Ground-state bootstrap of two coupled Kerr oscillators and one linear mode with two-photon driving

Bosonic modes a, b and c have, with no cut-off on the number of quanta,
  H = a†²a² − 3a†a − 0.25(a†² + a²) + 2b†²b² + 2b†b − 3(b†² + b²) + 4c†c + 0.25(a†b + b†a) − 0.5(a†b†c + c†ab).
Bound its lowest eigenvalue E₀ on both sides.

Bounds, including derived ones, are rounded outwards (lower ones down, upper ones up). Widths and growth factors come from the printed numbers.

Means are taken in a ground state, averaged over (a, b) → (−a, −b) and complex conjugation, so they are real. The equations of motion are
  [a, H] = 2a†a² − 0.5b†c − 0.5a† − 3a + 0.25b
  [b, H] = 4b†b² − 0.5a†c + 0.25a − 6b† + 2b
  [c, H] = −0.5ab + 4c
Stationarity, ⟨[O, H]⟩ = 0, gives
  O = c: −0.5⟨ab⟩ + 4⟨c⟩ = 0
  O = a²: 4⟨a†a³⟩ − ⟨b†ac⟩ − 4⟨a²⟩ − ⟨a†a⟩ + 0.5⟨ab⟩ − 0.5 = 0
  O = a†b: −2⟨a†b†a²⟩ + 4⟨b†²ab⟩ − 0.5⟨c†a²⟩ + 0.5⟨c†b²⟩ + 0.25⟨a†a⟩ − 5.5⟨ab⟩ + 5⟨b†a⟩ − 0.25⟨b†b⟩ = 0
  O = ab: 2⟨a†a²b⟩ + 4⟨b†ab²⟩ − 0.5⟨a†ac⟩ − 0.5⟨b†bc⟩ + 0.25⟨a²⟩ − ⟨ab⟩ − 6.5⟨b†a⟩ + 0.25⟨b²⟩ − 0.5⟨c⟩ = 0
  O = b²: 8⟨b†b³⟩ − ⟨b†c†a⟩ + 0.5⟨ab⟩ + 8⟨b²⟩ − 12⟨b†b⟩ − 6 = 0
No operator lowers the ground energy, so ⟨O†[H, O]⟩ ≥ 0:
  O = a: −2⟨a†²a²⟩ + 0.5⟨c†ab⟩ + 0.5⟨a²⟩ + 3⟨a†a⟩ − 0.25⟨b†a⟩ ≥ 0
  O = a†: 2⟨a†²a²⟩ − 0.5⟨c†ab⟩ − 0.5⟨a²⟩ + ⟨a†a⟩ + 0.25⟨b†a⟩ − 3 ≥ 0
  O = b: −4⟨b†²b²⟩ + 0.5⟨c†ab⟩ − 0.25⟨b†a⟩ + 6⟨b²⟩ − 2⟨b†b⟩ ≥ 0
  O = b†: 4⟨b†²b²⟩ − 0.5⟨c†ab⟩ + 0.25⟨b†a⟩ − 6⟨b²⟩ + 10⟨b†b⟩ + 2 ≥ 0
  O = a†a: 0.5⟨c†ab⟩ + ⟨a²⟩ − 0.25⟨b†a⟩ ≥ 0
  O = a†b: 2⟨a†²b†a²b⟩ − 4⟨a†b†²ab²⟩ + 0.5⟨a†c†a²b⟩ − 0.5⟨b†c†ab²⟩ − 0.25⟨a†b†a²⟩ − 0.5⟨b†a²b⟩ + 6⟨a†ab²⟩ − ⟨a†b†ab⟩ + 0.25⟨b†²ab⟩ − 4⟨b†²b²⟩ + ⟨c†ab⟩ − 0.25⟨b†a⟩ + 6⟨b²⟩ − 5⟨b†b⟩ ≥ 0

For a short certificate, H equals −8.2 + Σ v†Gv, where the positive pivots of G's Gaussian elimination show that it is a sum of squares:
  v = (b², ab, a², c, b†b, a†a, 1), G = [1.99302, 0, 0, 0, 0, 0, −2.314; 0, 0.0716, 0, −0.5, 0, 0, 0.01; 0, 0, 0.154, 0, 0, 0, −0.2727; 0, −0.5, 0, 4, 0, 0, 0; 0, 0, 0, 0, 0.00698, −0.0358, 0.07851; 0, 0, 0, 0, −0.0358, 0.846, −1.96415; −2.314, 0.01, −0.2727, 0, 0.07851, −1.96415, 7.8695], pivots ≈ 2.0, 0.072, 0.15, 0.51, 0.0070, 0.66, 0.12
    v†Gv = a†²a² + 2b†²b² − 0.5(a†b†c + c†ab) − 0.2727(a†² + a²) − 3.0823a†a + 0.01(a†b† + ab) − 2.314(b†² + b²) + 0.164b†b + 4c†c + 7.8695
  v = (b, a, b†, a†), G = [1.52, 0.306, −0.686, 0.126; 0.306, 0.0678, −0.136, 0.0227; −0.686, −0.136, 0.316, −0.056; 0.126, 0.0227, −0.056, 0.0145], pivots ≈ 1.5, 0.0062, 0.0057, 0.0024
    v†Gv = 0.0227(a†² + a²) + 0.0823a†a − 0.01(a†b† + ab) + 0.25(a†b + b†a) − 0.686(b†² + b²) + 1.836b†b + 0.3305
So E₀ ≥ −8.2.

By themselves, squares O†O with O above weight 2 add nothing, since their leading terms can't cancel. They count in the rows that impose both ⟨O†O⟩ ≥ 0 and ⟨O†[H, O]⟩ ≥ 0. The weights are 1 for a and b and 2 for c. The table has the least and greatest ⟨H⟩ that the constraints allow, for all O up to a weight, from exactly checked semidefinite duals. The width between them is relative to 1.20, the best upper bound's gain over the best coherent state, whose energy is about −5.874.

constraints | free moments | lower | upper | width | seconds
squares only | 38 | −7.41 | none | — | 0.05
both, weight 2 | 50 | −7.41 | −2.93 | 3.7 | 0.2
both, weight 3 | 176 | −7.118 | −6.30 | 0.68 | 4

A trial state with 18 oscillator states a mode gives E₀ ≤ −7.077. With constraints left out at weight 3, each bound's distance from the opposite end of the best interval, [−7.118, −7.077], grows by the factor in brackets:

restriction | lower | upper
O above weight 2 only annihilates | −7.41 (×8.1) | −2.93 (×5.1)
O above weight 2 has at most one creation operator | −7.152 (×1.8) | −3.43 (×4.5)
no O above weight 2 mixes modes | −7.41 (×8.1) | −2.93 (×5.1)
⟨O†O⟩ only to weight 2 | −7.25 (×4.2) | −5.78 (×1.6)

With ⟨H⟩ at most the trial state's energy, the constraints bound other means, beside uncertified values.

mean of | certified at weight 3 | an optimum with squares only
a†a | [2.00, 2.30] | 2.17
b†b | [0.76, 0.90] | 0.77
c†c | [0.016, 0.028] | 0.025
a†²a² | [2.38, 3.36] | 2.87
a†² + a² | [1.75, 2.55] | 2.39
a†b + b†a | [−2.24, −1.36] | −1.53
a†b† + ab | [−2.26, −1.39] | −1.55
a†b†ab | [1.59, 1.97] | 1.79

The best coherent state, rounded to a = 1.4, b = −1.1 and c = −0.2, gives E₀ ≤ −5.848. On the Fock states |1, 1, 0⟩, |2, 0, 0⟩, |2, 2, 0⟩, |3, 1, 0⟩, |4, 0, 0⟩,
  H = [−1, 0.25√2, 0, −0.25√6, 0; 0.25√2, −4, −3√2, 0, −0.5√3; 0, −3√2, 4, 0.25√6, 0; −0.25√6, 0, 0.25√6, −1, 0.5; 0, −0.5√3, 0, 0.5, 0],
and the vector (−0.08, 1, 0.43, −0.08, 0.15) gives E₀ ≤ −5.9. The ratio ⟨a†²a²⟩/⟨a†a⟩² is in [0.44, 0.84], so the number distribution is narrower than Poisson's.